CH₃ torsion in 4-methylmorpholine: the A–E splitting

The CH₃ group of 4-methylmorpholine (SMILES CN1CCOCC1), in one puckered conformation, turns about its C–N bond. In cm⁻¹, on 2π-periodic functions,

H = −5.41 d²/dφ² + V, V = 1489(1 − cos 3φ)/2 + 3(1 − cos 6φ)/2.

V was fitted to MP2/def2-TZVP energies along a relaxed scan, and F = 5.41 comes from the reduced moment of inertia; the rounded numbers define H.

H mixes the waves exp(imφ) only within a class of m modulo 3. Let E_A and E_E be the lowest levels for m ≡ 0 and m ≡ 1, and bound δ = E_E − E_A. All claims are about this model, not about experiment.

Bounds, including derived ones, are rounded outwards (lower ones down, upper ones up). Widths, ratios and the difference of two Ritz values come from the printed numbers.

With c = cos 3φ, V = 747.5 − 744.5c − 3c² ≥ 0. The positive function exp(bc) has local energy Hψ/ψ = V + 48.69(bc − b²(1 − c²)). At b = 2.65 that is 405.5745 − 615.4715c + 338.9255c², least at c = 0.908, so by Barta's inequality both levels are at least 126.15.

In plane waves the diagonal is 5.41m² + 746, and m is coupled to m ± 3 by −372.25 and to m ± 6 by −0.75. For E_E keep the 7 waves m = −8, −5, −2, 1, 4, 7, 10, whose diagonal entries are 1092.24, 881.25, 767.64, 751.41, 832.56, 1011.09, 1287. The lowest eigenvector of this block is about (0.132, 0.337, 0.544, 0.586, 0.425, 0.210, 0.068), and gives E_E ≤ 134.87.

Since V ≥ 0 and E_E ≤ 134.9, on the omitted waves H − E_E is at least the diagonal matrix 5.41m² − 134.9, which is 519.71 at m = −11, 779.39 at m = 13, 925.46 at m = −14 and 1250.06 at m = 16, and larger beyond. Eliminating them (a Schur complement) therefore takes at most Σₘ H_am H_mb/(5.41m² − 134.9) from the block, as a matrix in a and b. The corners lose 372.25²/519.71 + 0.75²/925.46 = 266.63 at m = −8 and 372.25²/779.39 + 0.75²/1250.06 = 177.79 at m = 10; the off-diagonal entries beside them lose 0.537 and 0.358, and the diagonal loses 0.00108 at m = −5 and 0.000722 at m = 7. With 126.98 subtracted from its diagonal, the lowered block has the positive pivots 698.6, 555.4, 390.6, 268.7, 187.9, 142.5, 0.44. So E_E ≥ 126.98.

Keeping more waves of least |m| in each class gives (fewer than 3 do not bound δ, and are left out):

waves | E_A | E_E | δ | width/final δ | time
3 | ≤ 243.0 | ≤ 247.5 | no bound | – | 3 ms
5 | [50, 152] | [−68, 154] | [−220, 104] | 4.6×10⁸ | 20 ms
7 | [128.99, 134.22] | [126.98, 134.87] | [−8, 6] | 2.0×10⁷ | 30 ms
9 | [131.88, 132.13] | [131.80, 132.20] | [−0.33, 0.32] | 920000 | 50 ms
11 | [131.9810, 131.9884] | [131.978, 131.993] | [−0.011, 0.012] | 33000 | 70 ms
13 | [131.98332, 131.98347] | [131.98328, 131.98358] | [−0.00019, 0.00026] | 640 | 100 ms
15 | [131.9833632, 131.9833650] | [131.9833634, 131.9833676] | [−1.6×10⁻⁶, 4.4×10⁻⁶] | 8.5 | 100 ms
17 | [131.983363611, 131.983363626] | [131.983364311, 131.983364351] | [6.85×10⁻⁷, 7.40×10⁻⁷] | 0.078 | 200 ms
19 | [131.983363613799, 131.983363613882] | [131.98336431841, 131.98336431866] | [7.0452×10⁻⁷, 7.0487×10⁻⁷] | 0.00050 | 200 ms
21 | [131.9833636138105, 131.9833636138110] | [131.9833643184489, 131.9833643184501] | [7.046379×10⁻⁷, 7.046396×10⁻⁷] | 2.4×10⁻⁶ | 200 ms

With 3 waves the omitted floor, 194.76 at |m| = 6, is not above the rounded upper bound 243, so E_A has no Schur bound. Barta's bound misses E_A by 5.8, or 8200000 times δ, and the Schur bound overtakes it with 7 waves. The two levels' brackets separate with 17 waves. The difference of two Ritz values is no bound: with 15 waves it is 2.6×10⁻⁶. For 4-methylmorpholine the splitting is 21.124 to 21.125 kHz, 1.30×10⁻⁷ of the free rotor's value 5.41 cm⁻¹.

Changing one thing at a time:

change | waves | E_A | δ | lower end/7.046379×10⁻⁷
CD₃ (F = 2.79) | 27 | [95.437, 95.438] | [1.013×10⁻¹⁰, 1.014×10⁻¹⁰] | 0.000144
CT₃ (F = 1.91) | 33 | [79.200, 79.201] | [1.487×10⁻¹³, 1.488×10⁻¹³] | 2.11×10⁻⁷
cos 6φ term dropped | 21 | [131.51, 131.52] | [7.19416×10⁻⁷, 7.19418×10⁻⁷] | 1.02
coefficient 1489 lowered to 1300 | 19 | [123.17, 123.18] | [2.706×10⁻⁶, 2.707×10⁻⁶] | 3.84
coefficient 1489 raised to 1700 | 21 | [141.18, 141.19] | [1.716×10⁻⁷, 1.717×10⁻⁷] | 0.244

Without the term in cos 6φ H is Mathieu's operator with q = 1489/48.69 ≈ 30.5812. The deep-well formula 292.14·√(2/π)·q^(3/4)·exp(−4√q) gives 7.499×10⁻⁷, which is 1.04 times the certified 7.19416×10⁻⁷.

Gaps and ratios use the printed bounds unless stated. Intermediate decimals and uncertified values are each rounded from full precision. The final splitting is the row with 21 waves.